A particle in a convex heptagon

The vertices are A(0, 0), B(2, 0), C(5, 1), D(5, 2), E(4, 3), F(2, 3) and G(1, 2). Bound the lowest eigenvalue λ of the continuum −∇² with hard walls.

Bounds are rounded outwards (lower ones down, upper ones up), and mean energies are rounded up. Gaps and errors come from the printed bounds.

Each side has a linear function d that vanishes on it, and a point's distance from it is d/|∇d|.

side | function | length | value at (3, 2) | length/distance
AB | d₁ = y | 2 | 2 | 1
BC | d₂ = 3y + 2 − x | √10 | 5 | 2
CD | d₃ = 5 − x | 1 | 2 | 1/2
DE | d₄ = 7 − x − y | √2 | 2 | 1
EF | d₅ = 3 − y | 2 | 1 | 2
FG | d₆ = x + 1 − y | √2 | 2 | 1
GA | d₇ = 2x − y | √5 | 4 | 5/4

The area is S = 10.5, the perimeter P = 13.227, and the last column adds up to Q = 8.7500. As d₂ + 2d₅ + d₆ = 9, the inradius is R ≤ 9/(√10 + 2 + √2) ≤ 1.369. With j = 2.4048255… the first zero of J₀, the classical inequalities for convex regions give:

name | inequality | bound
Hersch | λ ≥ (π/2R)² | 1.316
Makai | λ ≥ (πP/4S)² | 0.9788
Faber–Krahn | λ ≥ πj²/S | 1.730
Pólya–Szegő | λ ≤ j²Q/2S | 2.410
Pólya | λ ≤ (πP/2S)² | 3.916

Next, |∇ψ|² = (1/10)(∂xψ − 2∂yψ)² + (5/6)(∂xψ)² + (1/15)(∂xψ + 3∂yψ)². The longest chords in these directions are (9/7)×(1, −2) (between F and (23/7, 3/7)), (9/2)×(1, 0) (between C and (1/2, 1)) and 1×(1, 3) (between F and (1, 0)). On a chord t×v, the squared derivative along v costs at least π²/t², so λ ≥ π²(49/810 + 10/243 + 1/15) ≥ 1.661.

Barta's bound is the infimum of −∇²φ/φ for a positive φ. With φ = d₁^0.3 d₂^0.7 d₃^0.8 d₄^0.2 d₅^0.7 d₆^0.1 d₇^0.9 that ratio is

0.21/d₁² + 2.1/d₂² + 0.16/d₃² + 0.32/d₄² + 0.21/d₅² + 0.18/d₆² + 0.45/d₇² − 1.26/(d₁d₂) + 0.12/(d₁d₄) + 0.42/(d₁d₅) + 0.06/(d₁d₆) + 0.54/(d₁d₇) − 1.12/(d₂d₃) + 0.56/(d₂d₄) + 2.94/(d₂d₅) + 0.56/(d₂d₆) + 6.3/(d₂d₇) − 0.32/(d₃d₄) + 0.16/(d₃d₆) + 2.88/(d₃d₇) − 0.28/(d₄d₅) + 0.36/(d₄d₇) − 0.14/(d₅d₆) − 1.26/(d₅d₇) − 0.54/(d₆d₇).

Exact Bernstein coefficients on 22 triangles show it to be at least 1.38. At (2.6, 1.9), where d = (1.9, 5.1, 2.4, 2.5, 1.1, 1.7, 3.3), it is 1.384. This bound is below Faber–Krahn's.

Crouzeix–Raviart elements prove λ₂ ≥ 3.91, so Temple's bound is mean − variance/(3.91 − mean). The trial states are d₁d₂d₃d₄d₅d₆d₇ times a polynomial. The mean energy and variance below belong to the polynomial that is best for Temple, and Rayleigh's upper bound has its own.

degree | terms | mean | variance | Temple | Rayleigh | gap/Rayleigh | time
0 | 1 | 2.428 | 5.36 | no bound | 2.428 | – | 9 ms
1 | 3 | 2.404 | 3.317 | 0.201 | 2.293 | 91% | 10 ms
2 | 6 | 2.322 | 2.541 | 0.721 | 2.162 | 67% | 10 ms
4 | 15 | 2.338 | 1.8625 | 1.153 | 2.116 | 46% | 20 ms
6 | 28 | 2.371 | 1.445 | 1.432 | 2.101 | 32% | 30 ms
8 | 45 | 2.380 | 1.19 | 1.602 | 2.0958 | 24% | 50 ms

Lehmann–Goerisch with 841 quintic finite-element functions gives 2.091262 ≤ λ ≤ 2.091269. Measured from the latter, Temple's error at degree 8 is about 110 times Rayleigh's. At G, with 161.6°, ψ grows as r^1.11, but these polynomials as r².